Proving Temple's hypothesis for ¹Σg⁺, ³Σu⁺ and ¹Σu⁺ in LiHe₂⁵⁺ (line, R = 0.6 bohr)

Two electrons move in the continuum around fixed nuclei: He(1), Li and He(2) lie on a line in that order, with spacing R, where R = 0.6. In atomic units Ĥ = h₁ + h₂ + 1/r₁₂, with h = −∇²/2 − 2/r_He(1) − 3/r_Li − 2/r_He(2). Energies omit the nuclear repulsion, 2·6/0.6 + 4/1.2 ≈ 23.333. The point group is D∞h, of whose rotations about the z axis only multiples of 45° are used to sort the states. In each of the sectors ¹Σg⁺ (totally symmetric), ³Σu⁺ (transforming like z) and ¹Σu⁺, the levels are E₀ ≤ E₁ ≤ …, with each multiplet counted once. How much repulsion must a bound on E₁ keep for Temple's inequality to bound E₀?

Bounds are rounded outwards (lower ones and ρ down, upper ones up). Gaps and widths come from the printed numbers, and the gaps are rounded up.

For a normalized ψ of K symmetrized correlated Gaussians, λ = ⟨Ĥ⟩ is an upper bound and r = (Ĥ − λ)ψ is the residual. If λ < ρ ≤ E₁, then (Ĥ − E₀)(Ĥ − ρ) ≥ 0, which gives Temple's E₀ ≥ λ − ‖r‖²/(ρ − λ). Even with half its kinetic energy, h is certified to stay above −16. So with T the electrons' kinetic energy and any s > 0, Ĥ + c ≥ (T + s)/2 for c = 32 + s/2. Dividing the product by Ĥ + c discounts the residual's short wavelengths, and gives the weighted bound E₀ ≥ λ − μ(ρ + c)/(ρ − λ) for a certified μ ≥ 2⟨r|(T + s)⁻¹|r⟩. Both norms are rounded up far enough to cover the rounding of λ.

The states of h below −1.21 are counted by the eigenvalues above 1 of its Birman–Schwinger kernel. Expanding that in 1950 Sturmians, with a bound on the rest, shows that eigenvalue number 31 is at most 0.94, so there are only 30: 6×σg + 4×σu + 4×πu + 2×πg + 2×δg + δu + φu. Gaussian orbitals |i⟩ approximate those, and 3×σg + πg + 2×πu + δg + 2×σu more, marked °, allow for correlation. Bounds on their residuals prove h ≥ Σ eᵢ|i⟩⟨i| − 1.21(1 − P), where P projects on all 43. These are the main ones used below, with their radius about the centre of charge, their mean inverse distance from each kind of centre (which shows where they sit) and their e:

orbital | √⟨r²⟩ | ⟨1/r_He(1)⟩ | ⟨1/r_Li⟩ | e
1σg | 0.502 | 1.72 | 3.22 | −11.019
1σu | 0.825 | 1.89 | 1.51 | −6.770
2σg | 1.22 | 1.14 | 1.51 | −4.420
3σg | 1.4 | 1.01 | 0.89 | −3.178
2σu | 2.0 | 0.74 | 0.69 | −2.747
4σg | 2.5 | 0.55 | 0.68 | −2.162
3σu | 2.6 | 0.48 | 0.47 | −1.591
4σu | 3.6 | 0.41 | 0.40 | −1.522
6σg | 4.3 | 0.33 | 0.39 | −1.283
5σu° | 1.7 | 1.59 | 1.44 | −0.150
8σg° | 2.0 | 1.09 | 2.02 | −0.036
6σu° | 1.1 | 1.89 | 1.63 | 0.309
9σg° | 0.87 | 2.02 | 3.63 | 5.017

Without repulsion a configuration has its bare energy, the sum of its e. A state with an electron outside P is only known to lie above −11.019 − 1.21 = −12.229, a ceiling on every bound from these orbitals. Bazley's projection restores part of the repulsion: by Cauchy–Schwarz, 1/r₁₂ is at least the operator that is (Q r₁₂ Q)⁻¹ on a set Q of configurations and 0 elsewhere, so that replacement lowers every level. A bound is set either by an eigenvalue of the matrix inside Q or by something left outside. Q starts from the lowest two configurations. Each later step adds the lowest one outside if that holds the bound down, and otherwise the one that gains most at that step. The first few give a certificate: with their bare energies D on a diagonal and a rounded matrix M ≥ Q r₁₂ Q, completing squares in D + M⁻¹ − x leaves as many negative ones as there are eigenvalues below x. That is done with the exact M⁻¹ and shown rounded, without terms under 0.0005, and rounding M and x can leave it a little below the table's row for the same configurations. The conclusions use each table's last row, and not these short certificates. Each table also shows how far below λ the two bounds on E₀ fall with that ρ, rounded up.

¹Σg⁺ has 9·10/2 (σg⊗σg) + 6·7/2 (σu⊗σu) + 6·7/2 (πu⊗πu) + 3·4/2 (πg⊗πg) + 3·4/2 (δg⊗δg) + 1·2/2 (δu⊗δu) + 1·2/2 (φu⊗φu) = 101 configurations. With K = 256 (64 s), λ = −20.07614856, ‖r‖² = 0.351, s = 5, c = 34.5 and μ = 1.13×10⁻⁶.

added to Q | its bare energy | ρ set by | ρ | ρ − λ | Temple gap | weighted gap
nothing |  | 1σg 2σg | −15.439 | 4.63714856 | 0.0757 | 0.00000465
(1σg)² | −11.019 − 11.019 = −22.038 | 1σg 2σg | −15.439 | 4.63714856 | 0.0757 | 0.00000465
1σg 2σg | −11.019 − 4.420 = −15.439 | Q's matrix | −14.533 | 5.54314856 | 0.0634 | 0.00000408
1σg 4σg | −11.019 − 2.162 = −13.181 | Q's matrix | −14.497 | 5.57914856 | 0.0630 | 0.00000406
1σg 8σg° | −11.019 − 0.036 = −11.055 | Q's matrix | −14.473 | 5.60314856 | 0.0627 | 0.00000404
1σg 6σg | −11.019 − 1.283 = −12.302 | Q's matrix | −14.446 | 5.63014856 | 0.0624 | 0.00000403
1σg 9σg° | −11.019 + 5.017 = −6.002 | Q's matrix | −14.421 | 5.65514856 | 0.0621 | 0.00000402
all 101 |  | Q's matrix | −14.326 | 5.75014856 | 0.0611 | 0.00000397

Dropping the repulsion already gives ρ > λ. For the first three, with x = −14.499:

rows of M | rows of M⁻¹, to four decimals | diagonal of D + M⁻¹ − x
0.643  −0.203  −0.067 | 1.6626  0.3104  0.0899 | −5.8764
−0.203  1.185  −0.337 | 0.3104  0.9369  0.1400 | −0.0031
−0.067  −0.337  2.403 | 0.0899  0.1400  0.4383 | 1.7563

The quadratic form is about −5.876(v₁ − 0.053v₂ − 0.015v₃)² + 1.758(v₃ + 0.082v₂)² + 0.0013v₂². Outside Q nothing is below 1σg 3σg at −14.197, so E₁ ≥ −14.499, against the table's −14.497.

³Σu⁺ has 9·6 (σg⊗σu) + 6·3 (πu⊗πg) + 3·1 (δg⊗δu) = 75 configurations. With K = 256 (56 s), λ = −16.6669590, ‖r‖² = 0.260, s = 10, c = 37 and μ = 1.76×10⁻⁶.

added to Q | its bare energy | ρ set by | ρ | ρ − λ | Temple gap | weighted gap
nothing |  | 1σg 2σu | −13.766 | 2.9009590 | 0.0897 | 0.0000141
1σg 1σu | −11.019 − 6.770 = −17.789 | 1σg 2σu | −13.766 | 2.9009590 | 0.0897 | 0.0000141
1σg 2σu | −11.019 − 2.747 = −13.766 | Q's matrix | −13.231 | 3.4359590 | 0.0757 | 0.0000122
1σg 4σu | −11.019 − 1.522 = −12.541 | Q's matrix | −13.215 | 3.4519590 | 0.0754 | 0.0000122
1σg 5σu° | −11.019 − 0.150 = −11.169 | Q's matrix | −13.191 | 3.4759590 | 0.0748 | 0.0000121
1σu 4σg | −6.770 − 2.162 = −8.932 | Q's matrix | −13.188 | 3.4789590 | 0.0748 | 0.0000121
1σg 6σu° | −11.019 + 0.309 = −10.710 | Q's matrix | −13.186 | 3.4809590 | 0.0747 | 0.0000121
all 75 |  | Q's matrix | −13.172 | 3.4949590 | 0.0744 | 0.0000120

Dropping the repulsion already gives ρ > λ. For the first three, with x = −13.215:

rows of M | rows of M⁻¹, to four decimals | diagonal of D + M⁻¹ − x
1.011  −0.172  −0.071 | 1.0087  0.1005  0.0358 | −3.5653
−0.172  1.904  −0.496 | 0.1005  0.5560  0.0834 | 0.0050
−0.071  −0.496  3.392 | 0.0358  0.0834  0.3078 | 0.9818

The quadratic form is about −3.565(v₁ − 0.028v₂ − 0.010v₃)² + 0.982(v₃ + 0.086v₂)² + 0.0006v₂². Outside Q nothing is below 1σg 3σu at −12.610, so E₁ ≥ −13.215.

¹Σu⁺ has 9·6 (σg⊗σu) + 6·3 (πu⊗πg) + 3·1 (δg⊗δu) = 75 configurations. With K = 256 (60 s), λ = −16.1762557, ‖r‖² = 0.300, s = 10, c = 37 and μ = 2.29×10⁻⁶.

added to Q | its bare energy | ρ set by | ρ | ρ − λ | Temple gap | weighted gap
nothing |  | 1σg 2σu | −13.766 | 2.4102557 | 0.125 | 0.0000221
1σg 1σu | −11.019 − 6.770 = −17.789 | 1σg 2σu | −13.766 | 2.4102557 | 0.125 | 0.0000221
1σg 2σu | −11.019 − 2.747 = −13.766 | Q's matrix | −13.212 | 2.9642557 | 0.102 | 0.0000184
1σg 5σu° | −11.019 − 0.150 = −11.169 | Q's matrix | −13.191 | 2.9852557 | 0.101 | 0.0000183
1σg 4σu | −11.019 − 1.522 = −12.541 | Q's matrix | −13.157 | 3.0192557 | 0.0994 | 0.0000181
1σu 2σg | −6.770 − 4.420 = −11.190 | Q's matrix | −13.152 | 3.0242557 | 0.0992 | 0.0000181
1σg 6σu° | −11.019 + 0.309 = −10.710 | Q's matrix | −13.148 | 3.0282557 | 0.0991 | 0.0000181
all 75 |  | Q's matrix | −13.127 | 3.0492557 | 0.0984 | 0.0000180

Dropping the repulsion already gives ρ > λ. For the first three, with x = −13.192:

rows of M | rows of M⁻¹, to four decimals | diagonal of D + M⁻¹ − x
0.765  −0.219  −0.147 | 1.3989  0.1913  0.1921 | −3.1981
−0.219  1.893  −0.290 | 0.1913  0.5723  0.1428 | −0.0017
−0.147  −0.290  1.359 | 0.1921  0.1428  0.7871 | 2.8101

The quadratic form is about −3.198(v₁ − 0.060v₂ − 0.060v₃)² + 2.822(v₃ + 0.055v₂)² + 0.0013v₂². Outside Q nothing is below 1σg 3σu at −12.610, so E₁ ≥ −13.192, against the table's −13.191.

Below, E₀ is enclosed by λ and the smallest gap. Separate Ritz calculations bound E₁ from above. The width of E₀'s enclosure is given relative to the ionization energy (the ion's ground energy, from a separate trial function, less this level's upper bound: −11.019 + 20.076 = 9.057 for ¹Σg⁺, −11.019 + 16.666 = 5.647 for ³Σu⁺, −11.019 + 16.176 = 5.157 for ¹Σu⁺).

sector | leading configurations of E₀ → E₁ (uncertified) | E₀ | width | E₁ | E₁ − E₀
¹Σg⁺ | (1σg)² (98%) → 1σg 2σg (93%) | [−20.07615253, −20.07614856] | 0.000044% | [−14.326, −14.265] | [5.750, 5.812]
³Σu⁺ | 1σg 1σu (over 99%) → 1σg 2σu (97%) | [−16.6669710, −16.6669590] | 0.00021% | [−13.172, −13.159] | [3.494, 3.508]
¹Σu⁺ | 1σg 1σu (98%) → 1σg 2σu (95%) | [−16.1762737, −16.1762557] | 0.00035% | [−13.127, −13.093] | [3.049, 3.084]

The second Ritz value of ψ's Gaussians, −14.225 in ¹Σg⁺, −13.137 in ³Σu⁺ and −13.076 in ¹Σu⁺, is above E₁ and would be a false ρ. The lowest triplet is ³Σu⁺, as the same methods give ³Πu ≥ −14.727, ³Σg⁺ ≥ −14.535, ³Πg ≥ −13.087 and at least −12.885 in every other sector.